Onsager's bound for 100 ions in an anisotropic harmonic trap

100 classical point ions move in three dimensions, each of charge q = 1. A pair at distance r has the energy qq′/r, and the trap gives each particle (x² + y² + 9z²)/2. Enclose the lowest energy E₀.

Bounds are rounded outwards (lower ones down, upper ones up), and the balanced spring constants down. Gaps come from the printed bounds.

Onsager's idea is to smear each charge over a ball of radius a. By Newton's theorem that can only lower the repulsions, and it adds the self-energy 3q²/(5a). The result is a charged fluid, whose energy is convex in its density, so it can't lie below the fluid's equilibrium.

The fluid. A uniform ellipsoid with charge Q = 100 cancels the trap if its semi-axes have the product 3Q/11 = 300/11 and its depolarizing factors are 1/11, 1/11 and 9/11. The semi-axes X, Y, Z = 5.85264, 5.85264, 0.79621 balance spring constants of 0.99999, 0.99999, 8.99993, just below the true ones, which keeps the bound valid. Its energy is 0.9Q² R_F(X², Y², Z²) = 9000 × 0.2473739 ≈ 2226.365, with Carlson's elliptic integral.

Smearing also raises a particle's trap energy by (11/10)qa². The two costs are least at a³ = (3/11)q, when the ball has the fluid's density, and then total 0.9q²/a. So a = 0.6485, and with the unrounded a each particle costs 1.38782. Subtracting 138.782 gives E₀ ≥ 2087.58.

The best of 300 numerical descents gives 2087.58 ≤ E₀ ≤ 2091.52. Smearing adds 8.411 to each of its second moments Σqx², which the table compares with the fluid's.
axis | fluid's edge | farthest particle | fluid's moment | crystal's | smeared crystal's
x | 5.85 | 5.07 | 685.1 | 674.2 | 682.6
y | 5.85 | 5.07 | 685.1 | 674.2 | 682.6
z | 0.80 | 0.38 | 12.68 | 5.111 | 13.52

Overlapping balls account for 9.2% of the gap (uncertified, from unrounded values): 286 pairs within 1.30, the closest at 1.00. The rest is the smeared crystal's energy above the fluid's. Relative to the correlation energy, 134.8, by which the crystal undercuts the 2226.365 of the fluid, the gap is 2.9%. Other shapes, each at its best size, do no better:
smearing | lower bound | gap
hollow spheres | 2080.6 | 8.1%
Gaussian clouds | 2082.87 | 6.4%

By the virial theorem the trap holds a third of E₀, so in any ground state its energy is between 695.86 and 697.18.